Bounding an observable with 2-RDM conditions: one N=N bond and two lone pairs of azomethane

Azomethane (C₂H₆N₂, SMILES C/N=N/C, with its heavy atoms numbered from the left). Bond lengths in Å: N2–N3 1.25. We keep 8 electrons in 6 localized RHF/6-31G orbitals, and freeze the other 24. Filled in the mean field: 1 = σ(N2–N3), 2 = sp(N2), 3 = sp(N3), 4 = π(N2–N3). Empty: 5 = π*(N2–N3), 6 = σ*(N2–N3).

H = Σ h_pq E_pq + ½ Σ (pq|rs)(E_pq E_rs − δ_qr E_ps), where E_pq = a_p†a_q + b_p†b_q, and a and b annihilate up and down electrons. Our bounds are for this finite model, defined by these rounded integrals, with h_pq = h_qp, (pq|rs) = (qp|rs) = (rs|pq) and all others zero. Repulsion integrals under 8 were replaced by their mean field. All energies are in millihartree.
h11 = −5115, h22 = −3841, h33 = −3841, h44 = −3903, h55 = −3741, h66 = −3725, h12 = −121, h13 = −121, h23 = 128, h26 = −175, h36 = 175
(11|11) = 855, (11|22) = 519, (11|33) = 519, (11|44) = 581, (11|55) = 593, (11|66) = 772, (22|22) = 784, (22|33) = 285, (22|44) = 465, (22|55) = 500, (22|66) = 538, (33|33) = 784, (33|44) = 465, (33|55) = 500, (33|66) = 538, (44|44) = 515, (44|55) = 534, (44|66) = 566, (55|55) = 577, (55|66) = 602, (66|66) = 758
(12|12) = 24, (13|13) = 24, (14|14) = 61, (15|15) = 27, (16|16) = 189, (24|24) = 36, (25|25) = 46, (26|26) = 39, (34|34) = 36, (35|35) = 46, (36|36) = 39, (45|45) = 176, (46|46) = 28, (56|56) = 41
(11|23) = −21, (11|26) = 50, (11|36) = −50, (22|12) = 27, (22|13) = −18, (22|16) = 132, (22|26) = −18, (22|36) = −39, (22|45) = 160, (33|12) = −18, (33|13) = 27, (33|16) = −132, (33|26) = 39, (33|36) = 18, (33|45) = −160, (44|23) = −11, (44|26) = 24, (44|36) = −24, (55|23) = −9, (55|26) = 20, (55|36) = −20, (66|23) = −15, (66|26) = 35, (66|36) = −35
(12|13) = −10, (12|16) = 21, (12|26) = 22, (12|45) = 16, (13|16) = −21, (13|36) = −22, (13|45) = −16, (14|24) = 18, (14|25) = 24, (14|34) = 18, (14|35) = −24, (14|56) = 45, (15|24) = 13, (15|25) = 11, (15|34) = −13, (15|35) = 11, (15|46) = 27, (16|26) = −18, (16|36) = −18, (16|45) = 141, (24|25) = 40, (24|46) = 11, (24|56) = 11, (25|46) = 8, (25|56) = 17, (26|45) = −22, (34|35) = −40, (34|46) = −11, (34|56) = 11, (35|46) = 8, (35|56) = −17, (36|45) = −22

We want two-sided bounds on A = n5 + n6, the number of electrons excited into π*(N2–N3) and σ*(N2–N3), in the lowest singlet. Which conditions matter for it? The variational 2-RDM (two-electron reduced density matrix) lower bound, or bootstrap, is a semidefinite program. Its unknowns are the one- and two-body moments (expectation values), and it minimizes ⟨H⟩ under conditions that the true state meets. The moments that it finds, the minimizer, need not be those of any state. They can be taken real, and averaged over spin rotations and the changes of orbitals' signs that leave H unchanged. We start with the sum rules ⟨N⟩ = 8, ⟨E_pq N⟩ = 8⟨E_pq⟩ and ⟨S²⟩ = 0, and with ⟨O†O⟩ ≥ 0 for every O that removes two electrons (the P condition), adds two (Q) or moves one (G). To bound A, we minimize ⟨A⟩ or ⟨−A⟩ instead, with the ceiling ⟨H⟩ ≤ −19568.85, which is just above the energy of the trial state. At each step we try further conditions, going on to larger ones, up to a limit, if none gains much. We shortlist them by their results, and from that list keep the cheapest that narrows the range at least two thirds as much as the best. Tables also give the gain in the energy bound.

For orbital 1, say, α1 = a1†a1, β1 = b1†b1, α1′ = 1 − α1, n1 = E11, m1 = 2 − n1, S1 is its spin, and z1, s1 and d1 project on zero, single and double occupation. A configuration lists the number of electrons in each orbital. We compare with a trial state, here the lowest singlet eigenvector, at −19568.861. Its main configurations, with their weights rounded down, are 222200 94.6%, 222020 3.2%, 122111 1.0%, 022202 0.35%, 220220 0.13%, 202220 0.13%. Numbers are computed in floating point unless they are called proved. Proved bounds are rounded outwards. Unproved energies and gains can be off by 1 in their last digit, as we round them so that they add up. Working uses the printed numbers, an expectation value given without working uses the unrounded moments, and a 0 may be a small number rounded.

The trial state has ⟨A⟩ = 0.1088. Adding λA to H, made Hermitian, would change its energy by λ⟨A⟩ − ½χλ² to second order, with χ = 0.366 per hartree. So actual states with a small extra energy g can shift ⟨A⟩ by about √(2χg). P, Q and G bound the energy by −19572.031, which is g = 3.181 below the ceiling, and that suggests a range of ±0.0483. Diagonalizing H + λA for all λ shows that actual singlet states within that g shift it by −0.0422 and +0.0546 at most.

Step 1. The range is 0.0733 to 0.1758, a width of 0.1025. We always look at the end that is further from the trial state's value. Here that is the upper end, the minimizer of ⟨−A⟩. We show a few of the moments, rounded, in units of 10⁻⁵. We mostly pick ones that differ a lot from the trial state's, or that A or a test below depends on.
moment | meaning | trial state | minimizer
m4 | holes in π(N2–N3) | 7981 | 13351
n5 | electrons in π*(N2–N3) | 8542 | 14522
n6 | electrons in σ*(N2–N3) | 2340 | 3058
z1 | σ(N2–N3) empty | 411 | 595
m1n6 | holes in σ(N2–N3) times electrons in σ*(N2–N3) | 2733 | 3824
S1·S5 | spin correlation of σ(N2–N3) and π*(N2–N3) | 235 | 390
E54² | a pair from π(N2–N3) to π*(N2–N3) | −35562 | −47198
Against the trial state, the minimizer changes the terms of H that move no electrons by +31.66. Among the others, it saves most on moving a pair from π(N2–N3) to π*(N2–N3) (−20.48).

To find the numbered tests, we scan thousands of simple inequalities at the minimizer, and pick a few that it breaks, favouring short ones with a large estimated gain.

(1) An odd number of electrons in σ(N2–N3), π(N2–N3) and σ*(N2–N3) leaves a net spin. With Y = m1 − m4 − n6 + 1 and T = S1 + S4 + S6, Y + 2Tz is odd, so its square is at least 1, and averaging over rotations gives 3Y² + 4T² ≥ 3.
⟨Y²⟩ = ⟨1 + 3 m1 − m4 − n6 + 2 z1 + 2 z4 + 2 d6 − 2 m1m4 − 2 m1n6 + 2 m4n6⟩ = 100000 + 3(2361) − 13351 − 3058 + 2(595) + 2(6050) + 2(852) − 2(1462) − 2(3824) + 2(1737) = 98570
⟨T²⟩ = ⟨¾ s1 + ¾ s4 + ¾ s6 + 2 S1·S4 + 2 S1·S6 + 2 S4·S6⟩ = ¾(1171) + ¾(1252) + ¾(1355) + 2(−586) + 2(−647) + 2(214) = 795.5
⟨3Y² + 4T² − 3⟩ = 3(98570) + 4(795.5) − 300000 = −1108, which is impossible. The trial state gives 1936.

(2) The spin of π*(N2–N3) can couple to σ(N2–N3) only while that holds one electron, and S1·S5 is −¾ in a singlet and ¼ in a triplet. So S1·S5 ≤ ¼ s1.
⟨¼ s1 − S1·S5⟩ = ¼(1171) − 390 ≈ −97, which is impossible. The trial state gives 37.

(3) The spin of σ(N2–N3) can't pair fully with π(N2–N3) and σ*(N2–N3) at once. They have spin j ≤ 1, and its product with a spin ½ is at least −(j + 1)/2. So S1·(S4 + S6) ≥ −s1.
⟨s1 + S1·S4 + S1·S6⟩ = 1171 + (−586) + (−647) = −62, which is impossible. The trial state gives 75.

Erdahl's T1 condition is ⟨O†O + OO†⟩ ≥ 0 for any sum O of products of three annihilators. The three-body terms cancel. T2 is like T1, but for products of a creator followed by two annihilators. Braces limit O to some orbitals. Three sets in braces give the orbitals for each of O's three factors. Doublet or quartet limits O to that spin. We can ask that a few orbitals have a positive reduced density matrix, with only the electron numbers and spins that the other orbitals can complete. Its higher moments are new unknowns, shared with any other condition on those orbitals. The Brillouin conditions are ⟨[H, E_pq]⟩ = 0, which holds in any eigenstate.
A condition's cost is its number of Lagrange multipliers: one for an equation or inequality, and r(r + 1)/2 for each spin block with r rows, which makes 2034 for P, Q and G.
To search for good orbitals for a type of condition, we estimate the gains of many choices for the end that we look at, solve with up to three of the most promising, and list the best for that end. Other candidates may just take the orbitals of a numbered test. In all we solve with 25 conditions, and list 10. From a long list like this one we also drop some at random, but never the best of all for that end.
condition | cost | energy gain | least ⟨A⟩ | greatest ⟨A⟩ | width
(2) alone | 1 | 0.020 | 0.0734 | 0.1753 | 0.1019
(1) alone | 1 | 0.012 | 0.0734 | 0.1757 | 0.1023
density matrix of {1,5} | 15 | 0.020 | 0.0734 | 0.1753 | 0.1019
Brillouin conditions | 15 | 0.000 | 0.0733 | 0.1758 | 0.1025
T2 on {4,5}†{1}{2,6} | 46 | 0.037 | 0.0735 | 0.1752 | 0.1017
density matrix of {1,4,6} | 91 | 0.189 | 0.0741 | 0.1740 | 0.0999
T1 on {1,2,3,6} | 220 | 0.216 | 0.0743 | 0.1728 | 0.0985
density matrices of {1,2,6}, {1,3,5} and {1,3,6} | 273 | 0.592 | 0.0764 | 0.1680 | 0.0916
quartet T2 on {1,4,5,6} | 300 | 0.325 | 0.0747 | 0.1718 | 0.0971
quartet T2 on {1,2,4,5,6}†{1,5,6}{4,5,6} | 465 | 0.548 | 0.0757 | 0.1690 | 0.0933
The Brillouin conditions close 0% of the energy gap, and 0% of the range. We keep the density matrices of {1,2,6}, {1,3,5} and {1,3,6}.

Step 2. We look at the upper end, the minimizer of ⟨−A⟩. The unit is now 10⁻⁴.
moment | meaning | trial state | minimizer
n5 | electrons in π*(N2–N3) | 854 | 1383
n6 | electrons in σ*(N2–N3) | 234 | 298
z4 | π(N2–N3) empty | 336 | 584
m4n5 | holes in π(N2–N3) times electrons in π*(N2–N3) | 1463 | 2447
E54² | a pair from π(N2–N3) to π*(N2–N3) | −3556 | −4631

(4) W = 8 S4·S5 + 5 S1·S4 vanishes unless π(N2–N3) has an unpaired electron. If only orbital 5 has one too, W ≥ −6, and if only 1 has, W ≥ −15/4. If both have, W is 13/4 in the quartet and −27/4 or ¼ in the doublets. So W ≥ −(27/4) s4.
⟨(27/4) s4 + 8 S4·S5 + 5 S1·S4⟩ = (27/4)(106) + 8(−71) + 5(−41) = −57.5, which is impossible. The trial state gives 30.

(5) This tests the amplitude for moving two electrons from σ(N2–N3) and π*(N2–N3) to π(N2–N3) and σ*(N2–N3) with the T2 operators u = b1†a4a5, v = b4†a4a6 and w = b4†a1a5, writing (u,v) for ⟨u†v + vu†⟩.
(u,u) = ⟨β1′α4α5 + β1α4′α5′⟩ = ⟨½ m4 − ¼ m1m4 + ¼ m1n5 − ¼ m4n5 + ⅓ S1·S4 + ⅓ S1·S5 + ⅓ S4·S5⟩ = ½(1274) − ¼(160) + ¼(168) − ¼(2447) + ⅓(−41) + ⅓(26) + ⅓(−71) ≈ −1.4, which is already impossible
(v,v) = ⟨α4β4′α6 + α4′β4α6′⟩ = ⟨½ m4 − z4 + ⅔ S4·S6⟩ = ½(1274) − 584 + ⅔(25) ≈ 70
(w,w) = ⟨α1β4′α5 + α1′β4α5′⟩ = ⟨½ m1 − ¼ m1m4 − ¼ m1n5 + ¼ m4n5 + ⅓ S1·S4 + ⅓ S1·S5 + ⅓ S4·S5⟩ = ½(233) − ¼(160) − ¼(168) + ¼(2447) + ⅓(−41) + ⅓(26) + ⅓(−71) ≈ 618
(u,v) = ⟨−a6†b1†b4a5⟩ = ⟨−⅓ E14E65 − ⅙ E64E15⟩ = −⅓(−41) − ⅙(−28) ≈ 18.3
(u,w) = ⟨−a4†b4†b1a1⟩ = ⟨−½ E41²⟩ = −½(30) = −15
(v,w) = ⟨a4†a6†a5a1⟩ = ⟨⅙ E41E65 − ⅙ E61E45⟩ = ⅙(−551) − ⅙(632) ≈ −197
For O = 4u − 3v − w, (O,O) = 16(−1.4) + 9(70) + 618 − 24(18.3) − 8(−15) + 6(−197) ≈ −276, which is impossible. The trial state gives 141.

T2′ extends T2 by letting each of its two squares add its own single annihilators, on any of the same orbitals, to O.
We solve with 27 conditions, and list 10.
condition | cost | energy gain | least ⟨A⟩ | greatest ⟨A⟩ | width
(5) alone | 1 | 0.064 | 0.0764 | 0.1662 | 0.0898
(4) alone | 1 | 0.003 | 0.0764 | 0.1678 | 0.0914
(5) with any coefficients | 6 | 0.084 | 0.0766 | 0.1658 | 0.0892
Brillouin conditions | 15 | 0.001 | 0.0764 | 0.1680 | 0.0916
density matrix of {1,4,5} | 91 | 0.077 | 0.0766 | 0.1664 | 0.0898
T1 on {2,3,4,5} | 220 | 0.022 | 0.0764 | 0.1675 | 0.0911
density matrix of {1,4,5,6} | 507 | 1.033 | 0.0819 | 0.1512 | 0.0693
T2′ on {1,2,4}†{5,6}{4,5,6} | 640 | 0.181 | 0.0768 | 0.1638 | 0.0870
quartet T2 on {1,2,3,4,5,6}†{1,5,6}{4,5,6} | 666 | 0.503 | 0.0789 | 0.1602 | 0.0813
T2 on {1,4,5}†{1,2,4}{1,5,6} | 1626 | 0.368 | 0.0776 | 0.1617 | 0.0841
We keep the density matrix of {1,4,5,6}.

Step 3. We look at the upper end, the minimizer of ⟨−A⟩.
moment | meaning | trial state | minimizer
m4 | holes in π(N2–N3) | 798 | 1123
n5 | electrons in π*(N2–N3) | 854 | 1226
n6 | electrons in σ*(N2–N3) | 234 | 286
E54² | a pair from π(N2–N3) to π*(N2–N3) | −3556 | −4267
E61E54 | electrons from σ(N2–N3) to σ*(N2–N3) and from π(N2–N3) to π*(N2–N3) | −1878 | −2006

We solve with 28 conditions, and list 10.
condition | cost | energy gain | least ⟨A⟩ | greatest ⟨A⟩ | width
Brillouin conditions | 15 | 0.007 | 0.0820 | 0.1511 | 0.0691
T1 on {1,2,3} | 37 | 0.000 | 0.0819 | 0.1512 | 0.0693
density matrix of {2,3,6} | 91 | 0.102 | 0.0827 | 0.1496 | 0.0669
T2 on {2,3}†{3,5}{2,5,6} | 308 | 0.000 | 0.0819 | 0.1512 | 0.0693
density matrix of {1,2,3,6} | 507 | 0.234 | 0.0835 | 0.1470 | 0.0635
T2′ on {1,2,3} | 606 | 0.020 | 0.0822 | 0.1510 | 0.0688
quartet T2 on {2,3,4,6}†{2,4,5,6}{3,4,5,6} | 820 | 0.177 | 0.0831 | 0.1484 | 0.0653
T1 on {2,3,4,5,6} | 875 | 0.003 | 0.0819 | 0.1511 | 0.0692
density matrices of {1,2,3,6} and {2,3,4,5} | 1014 | 0.282 | 0.0839 | 0.1462 | 0.0623
T2 on {1,2,3,4,5,6}†{2,3,4,5,6}{2,3,4,5,6} | 13155 | 0.451 | 0.0850 | 0.1428 | 0.0578
We keep T2 on {1,2,3,4,5,6}†{2,3,4,5,6}{2,3,4,5,6}.

Step 4. We look at the upper end, the minimizer of ⟨−A⟩.
moment | meaning | trial state | minimizer
m4 | holes in π(N2–N3) | 798 | 1059
n5 | electrons in π*(N2–N3) | 854 | 1149
n6 | electrons in σ*(N2–N3) | 234 | 279
E54² | a pair from π(N2–N3) to π*(N2–N3) | −3556 | −4121
E61E54 | electrons from σ(N2–N3) to σ*(N2–N3) and from π(N2–N3) to π*(N2–N3) | −1878 | −1985

The stability condition is ⟨[O†, [H, O]]⟩ ≥ 0 for every combination O of the E_pq, which keeps N and S and so can't lower the energy.
We solve with 25 conditions, and list 10.
condition | cost | energy gain | least ⟨A⟩ | greatest ⟨A⟩ | width
Brillouin conditions | 15 | 0.003 | 0.0851 | 0.1427 | 0.0576
density matrix of {1,2,3,5} | 507 | 0.274 | 0.0881 | 0.1384 | 0.0503
stability condition | 666 | 0.000 | 0.0850 | 0.1428 | 0.0578
T1 on {1,2,3,4,5} | 875 | 0.000 | 0.0850 | 0.1428 | 0.0578
density matrices of {1,2,3,5} and {1,2,4,5} | 1014 | 0.313 | 0.0885 | 0.1376 | 0.0491
T2 on {1,2,3,4}†{5,6}{1,2,4} | 1476 | 0.009 | 0.0851 | 0.1426 | 0.0575
all of T1 | 2695 | 0.055 | 0.0856 | 0.1418 | 0.0562
quartet T2 on {1,2,3,4,5}†{1,3,4,5,6}{2,3,4,5,6} | 2850 | 0.068 | 0.0857 | 0.1416 | 0.0559
T2′ on {1,2,3,5} | 2928 | 0.009 | 0.0851 | 0.1426 | 0.0575
T2′ on {1,3,4,5,6}†{1,3,5,6}{1,3,4,5,6} | 9790 | 0.023 | 0.0853 | 0.1423 | 0.0570
We keep the density matrix of {1,2,3,5}.

In one more step we solve with 29 conditions, but the one that we would keep narrows the range by only 5%. We stop without it.

For comparison, we add whole conditions to P, Q and G in place of ours.
condition | cost | energy gap | width | width with the Brillouin conditions too
all of T1 | 2695 | 2.071 | 0.0815 | 0.0815
all of T2′ | 30201 | 0.150 | 0.0218 | 0.0218

For the conditions that we kept, the Lagrange multipliers write A and −A as constants plus terms with nonnegative expectation values (sum-of-squares certificates, too long to print). Rounding them and the trial state, checking in exact arithmetic and rounding the result outwards proves 0.0880 ≤ ⟨A⟩ ≤ 0.1384.